First stop band for sound in a laminate of four layers

Longitudinal waves cross an infinite laminate of period 1, obeying −(p u′)′ = λ w u with λ = (2πν)². Its layers have thicknesses d = 0.1, 0.5, 0.1 and 0.3, moduli p = 2, 5, 20 and 10, and densities w = 5, 1, 8 and 3. Bound the frequencies ν₁ and ν₂ at the edges of the first gap.

Bounds are rounded outwards (lower ones down, upper ones up). Percentages come from the printed numbers, and those after “at least” are rounded down.

The edges are the two lowest antiperiodic eigenvalues λⱼ = 1/xⱼ, and by Hadamard's theorem the period's transfer matrix has (2 + tr T)/4 = Π(1 − λxⱼ). A layer with r = d/p, m = wd and φ² = λrm multiplies (u, pu′) by [[cos φ, r sin φ/φ], [−λm sin φ/φ, cos φ]]. The running product T is a power series with exact rational coefficients, shown here cut short and rounded:

through layer | r | m | T₁₁ | T₁₂ | T₂₁ | T₂₂
1 | 0.05 | 0.5 | 1 − 0.0125λ + 2.6042×10⁻⁵λ² | 0.05 − 0.00020833λ | −0.5λ + 0.0020833λ² | 1 − 0.0125λ + 2.6042×10⁻⁵λ²
2 | 0.1 | 0.5 | 1 − 0.0875λ + 0.0010677λ² | 0.15 − 0.0035417λ | −λ + 0.025λ² | 1 − 0.0625λ + 0.00075521λ²
3 | 0.005 | 0.8 | 1 − 0.0945λ + 0.0013717λ² | 0.155 − 0.0041575λ | −1.8λ + 0.097533λ² | 1 − 0.1845λ + 0.0037942λ²
4 | 0.03 | 0.9 | 1 − 0.162λ + 0.0058468λ² | 0.185 − 0.01192λ | −2.7λ + 0.21093λ² | 1 − 0.3375λ + 0.010685λ²

The full, unrounded product has
(2 + tr T)/4 ≈ 1 − 0.124875 λ + 0.004132917 λ² − 5.321168×10⁻⁵ λ³ + 3.619486×10⁻⁷ λ⁴ − 1.517493×10⁻⁹ λ⁵ + …

The xⱼ are the Green's operator's eigenvalues, all positive, and Newton's identities give its traces sₙ = Σ xⱼⁿ:
s₁ = Σr Σm/4 = 0.185×2.7/4 = 0.124875
s₂ ≈ 0.124875 s₁ − 0.004132917 × 2 ≈ 0.007327932
s₃ ≈ 0.124875 s₂ − 0.004132917 s₁ + 5.321168×10⁻⁵ × 3 ≈ 0.0005586125
s₄ ≈ 0.124875 s₃ − 0.004132917 s₂ + 5.321168×10⁻⁵ s₁ − 3.619486×10⁻⁷ × 4 ≈ 4.466802×10⁻⁵
s₅ ≈ 0.124875 s₄ − 0.004132917 s₃ + 5.321168×10⁻⁵ s₂ − 3.619486×10⁻⁷ s₁ + 1.517493×10⁻⁹ × 5 ≈ 3.621541×10⁻⁶

Since x₁ ≤ s₁, ν₁ ≥ 0.450 (Lyapunov, Krein). The ratio sₙ/sₙ₋₁ bounds x₁ from below, being a weighted mean of the xⱼ. Likewise the roots of (s₃ − xs₂)(s₅ − xs₄) = (s₄ − xs₃)² are Ritz values, and bound x₁ and x₂ from below. From these s₂ to s₅, x² − 0.103840x + 0.00182021 ≈ 0, so x₁ ≥ 0.081508 and x₂ ≥ 0.0223. Each leaves less of s₅ for the other: x₁⁵ + x₂⁵ ≤ s₅, with x₂ ≤ x₁, gives x₁ ≤ 0.081592 and x₂ ≤ 0.0300. The exact traces confirm all four. Without rounding, in terms of ν = 1/(2π√x), and ending at other traces, against a true gap of about 0.449525 (uncertified, from the roots of 2 + tr T):

last trace | ν₁ | ν₂ | share of the gap proved
1 | ≥ 0.450 | ≥ 0.636 | none
2 | [0.543, 0.658] | ≥ 0.646 | none
3 | [0.554, 0.577] | ≥ 0.721 | 32.0%
4 | [0.5566, 0.5605] | [0.803, 1.466] | 53.9%
5 | [0.55718, 0.55747] | [0.920, 1.066] | 80.6%
6 | [0.557242, 0.557260] | [0.982, 1.017] | 94.5%
7 | [0.5572469, 0.5572480] | [1.0016, 1.0087] | 98.8%
8 | [0.5572471, 0.5572473] | [1.0057, 1.0072] | 99.8%
9 | [0.5572471, 0.5572473] | [1.00656, 1.00685] | 99.95%

Nine traces take 24 ms and forbid 0.5572473 < ν < 1.00656, a band 57% as wide as its central frequency. By their upper bounds, the two edges supply at least 65% and 20% of s₁, and 97% and 2.7% of s₃. The travel time is Σ√(rm) ≈ 0.158 + 0.224 + 0.0632 + 0.164, so Bragg's condition gives ν ≈ 0.821, inside the gap.